Bottom of the lowest band, from local energies, in a hexagonal lattice with plane group p3m1

A particle in the infinite continuum has H = −∇² + V, where

V = −1.5 C₁ − 0.4 C₂
C₁ = cos x + cos y + cos(x − y)
C₂ = sin(3x − 2y) − sin(3x − y) + sin(2x − 3y) − sin(2x + y) − sin(x − 3y) + sin(x + 2y)

The coordinates are the phases bᵢ·r of the cell's reciprocal basis, so ∇² = ∂x² + ∂x∂y + ∂y², with energies in units of ħ²b₁²/2m. Reciprocal vectors G = (h, j) have integer entries, and |G|² = h² + hj + j². Bound the least energy E₀, which is measured from V's mean.

Bounds are rounded outwards (lower ones down, upper ones up). Percentages come from the printed numbers.

Term by term V ≥ −(1.5×3 + 0.4×6) = −6.9, and subdividing the cell proves V ≥ v = −4.51. To improve on E₀ ≥ −4.51, write H = (∇ + ∇S)†·(∇ + ∇S) + ε, with S real and periodic. Here ε = V + ∇²S − |∇S|² is the local energy of exp(−S). The first term is nonnegative and annihilates exp(−S), so min ε ≤ E₀ ≤ max ε (Barta).

Build S from C₁ and C₂. Each symmetrized wave C below has −∇²C = tC, so its coefficient in ∇Cᵢ·∇Cⱼ is that in CᵢCⱼ times (tᵢ + tⱼ − t)/2.

wave | t | size at most
C₁ | 1 | 3
C₂ | 7 | 6
C₃ = cos(2x − y) + cos(x − 2y) + cos(x + y) | 3 | 3
C₄ = cos 2x + cos 2y + cos(2x − 2y) | 4 | 3
C₅ = sin 2x − sin 2y − sin(2x − 2y) | 4 | 3
C₆ = cos(3x − 2y) + cos(3x − y) + cos(2x − 3y) + cos(2x + y) + cos(x − 3y) + cos(x + 2y) | 7 | 6
C₇ = sin 3x − sin 3y − sin(3x − 3y) | 9 | 3
C₈ = cos(4x − 2y) + cos(2x − 4y) + cos(2x + 2y) | 12 | 3
C₉ = sin(4x − 3y) − sin(4x − y) + sin(3x − 4y) − sin(3x + y) − sin(x − 4y) + sin(x + 3y) | 13 | 6
C₁₀ = cos 4x + cos 4y + cos(4x − 4y) | 16 | 3
C₁₁ = cos(5x − 4y) + cos(5x − y) + cos(4x − 5y) + cos(4x + y) + cos(x − 5y) + cos(x + 4y) | 21 | 6
C₁₂ = cos 5x + cos 5y + cos(5x − 5y) | 25 | 3
C₁₃ = cos(6x − 3y) + cos(3x − 6y) + cos(3x + 3y) | 27 | 3
C₁₄ = cos(6x − 4y) + cos(6x − 2y) + cos(4x − 6y) + cos(4x + 2y) + cos(2x − 6y) + cos(2x + 4y) | 28 | 6

C₁² = 3/2 + C₁ + C₃ + (1/2) C₄, so |∇C₁|² = 3/2 + (1/2) C₁ − (1/2) C₃ − (1/2) C₄
C₁C₂ = −C₅ − (1/2) C₂ − C₇ + (1/2) C₉, so ∇C₁·∇C₂ = −2 C₅ − (1/4) C₂ + (1/2) C₇ − (5/4) C₉
C₂² = 3 − C₁ + C₃ − C₆ + C₈ − C₁₀ + C₁₁ − C₁₂ + C₁₃ − (1/2) C₁₄, so |∇C₂|² = 21 − (13/2) C₁ + (11/2) C₃ − (7/2) C₆ + C₈ + C₁₀ − (7/2) C₁₁ + (11/2) C₁₂ − (13/2) C₁₃ + (7/2) C₁₄

For S = s₁C₁ + s₂C₂, ε has mean −1.5 s₁² − 21 s₂², and its terms include C₁ times −1.5 − s₁ − 0.5 s₁² + 6.5 s₂² and C₂ times −0.4 − 7 s₂ + 0.5 s₁s₂.

The coefficients −1.5 and −2/35 would make ∇²S cancel V. Tuned for a term-by-term estimate, S = −0.18 C₁ − 0.056 C₂ gives
ε = −0.114456 − 1.315816 C₁ − 0.00296 C₂ − 0.001048 C₃ + 0.0162 C₄ + 0.04032 C₅ + 0.010976 C₆ − 0.01008 C₇ − 0.003136 C₈ + 0.0252 C₉ − 0.003136 C₁₀ + 0.010976 C₁₁ − 0.017248 C₁₂ + 0.020384 C₁₃ − 0.010976 C₁₄.
The waves add up to at most 4.649 in size, so E₀ ≥ −4.77, which is no better than v.

Tuned for the true minimum, S = −0.63 C₁ − 0.039 C₂ gives
ε = −0.627291 − 1.0585635 C₁ − 0.114715 C₂ + 0.1900845 C₃ + 0.19845 C₄ + 0.09828 C₅ + 0.0053235 C₆ − 0.02457 C₇ − 0.001521 C₈ + 0.061425 C₉ − 0.001521 C₁₀ + 0.0053235 C₁₁ − 0.0083655 C₁₂ + 0.0098865 C₁₃ − 0.0053235 C₁₄.
Subdivision proves −2.75 ≤ ε ≤ 2.0 everywhere.

Since min ε is concave in S, it can be maximized numerically, and then proved by subdivision. The listed waves join S in order of their terms' sizes in the last ε above. The shortfall is measured from the upper end of −2.53817 ≤ E₀ ≤ −2.53816, which Ritz's method and a Schur complement give in 480 fully symmetric functions (the ground state is positive, so it has that symmetry).

waves in S | rounded coefficients of C₁, C₂ | E₀ ≥ | relative shortfall | time
C₁ and C₂ | −0.63, −0.039 | −2.75 | 8.3% | 36 ms
+ C₃, C₄ | −0.70, −0.040 | −2.68 | 5.6% | 91 ms
+ C₅, C₇, C₉ | −0.90, −0.048 | −2.584 | 1.8% | 0.1 s
+ C₆, C₈, C₁₀, C₁₁, C₁₂, C₁₃, C₁₄ | −1.0, −0.02 | −2.5441 | 0.23% | 3.0 s

The dual of the first row minimizes the energy over densities subject only to the uncertainty relation ⟨−∇²⟩ ≥ (1/4) ⟨C₁⟩²/⟨3/2 + (1/2) C₁ − (1/2) C₃ − (1/2) C₄⟩ and those for other mixtures of C₁ and C₂. These means are uncertified:

mean of | relaxed density | ground state
C₁ | 2.2 | 2.3
C₂ | 0.28 | 0.13
−∇² | 0.74 | 0.93

Second-order perturbation theory gives −1.5²×(3/2)/1 − 0.4²×3/7 ≈ −3.444, which is provably too low, by about 36% of |E₀|.